A Delsarte–Yudin test of orthogonal simplices with 2, 2, 3 and 4 vertices as a ground state of 1/r⁴ on S⁶

N = 11 classical particles lie on the unit sphere in ℝ⁷, and r is the chord between two. The energy E sums 1/r⁴ over all 55 pairs, and E₀ is its minimum. The candidate is the vertices of regular simplices of 2, 2, 3 and 4 points, centred at 0 in mutually orthogonal subspaces.

Bounds are rounded outwards (lower ones down, upper ones up). Unlike other decimals, differences from a bound (also as percentages) use its printed value, and shares of the slack are rounded so that they add up.

The simplices contain 2 pairs with inner product −1, 3 pairs with inner product −1/2 and 6 pairs with inner product −1/3, and the other 44 pairs are orthogonal.

With t = x·y = 1 − r²/2, a pair has f(t) = 1/(2 − 2t)². The zonal polynomials of S⁶ are P₁ = t, P₂ = (7t² − 1)/6, P₃ = (3t³ − t)/2, … Decimals are calculated from unrounded values, and then rounded.
t | partners n (mean) | f | P₂ | P₃
−1 | 4/11 | 1/16 | 1 | −1
−1/2 | 6/11 | 1/9 | 1/8 | 1/16
−1/3 | 12/11 | 9/64 | −1/27 | 1/9
0 | 8 | 1/4 | −1/6 | 0
So E/N = ½ Σ n f = 1181/1056. The candidate's structure factors S_k = 1 + Σ n P_k are S₁ = 0, S₂ = 23/396, S₃ = 19/24, so it's a 1-design. Any configuration's S_k are sums of squares, and for h = Σ c_k P_k,
2E/N = 11c₀ − h(1) + Σ n (f − h) + Σ_(k≥1) c_k S_k.
A bound needs h ≤ f and c₁, c₂, … ≥ 0.

Interpolating f at its own −1, −1/2, −1/2, −1/3, −1/3, 0, 0 gives Newton coefficients 1/16, 7/72, 11/108, 31/288, 5/48, 13/96, 1/6, and h = 46019/114048 + (3797/4224) P₁ + (91477/82368) P₂ + (765/832) P₃ + (467/891) P₄ + (167/858) P₅ + (16/429) P₆. It proves E₀/N ≥ 0.1750, and misses the candidate by (c₂S₂ + c₃S₃ + c₄S₄ + c₅S₅ + c₆S₆)/2 ≈ 0.943.

In an ideal 2-design, the 10 partners would have Σt = −1, Σt² = 4/7. Radau quadrature puts them at −1 and the root of 21t + 1, with weights 0.55, 9.45. The divided differences of f at −1, −1/21, −1/21 are
order 0: 1/16, 441/1936, 441/1936
order 1: 21/121, 9261/21296
order 2: 23373/85184
Newton's products expand as
t + 1 = 1 + P₁
(t + 1)(t + 1/21) = 4/21 + (22/21) P₁ + (6/7) P₂
So h = 1535/5324 + (1785/3872) P₁ + (10017/42592) P₂. The slack f − h = (441/85184)(t + 1)(t + 1/21)²(75 − 53t)/(1 − t)² is nonnegative on [−1, 1). Hence E₀/N ≥ (11c₀ − h(1))/2 = (11 × 1535/5324 − 953/968)/2, and
1.0934 ≤ E₀/N ≤ 1.1184.

These bounds differ by 0.0250, which is 2.2% of the upper bound. Of the slack, 26.2% comes from t = −1/2, 32.2% from t = −1/3, 14.2% from t = 0 and 27.4% from S₂. The candidate is not a ground state: numerical descent reaches a verified E/N ≤ 1.1171, which is below the candidate's E/N by 0.0013, or 5.2% of the gap. So 1.0934 ≤ E₀/N ≤ 1.1171.

Lower degrees give 1.033 (degree 1, contacts at −0.1).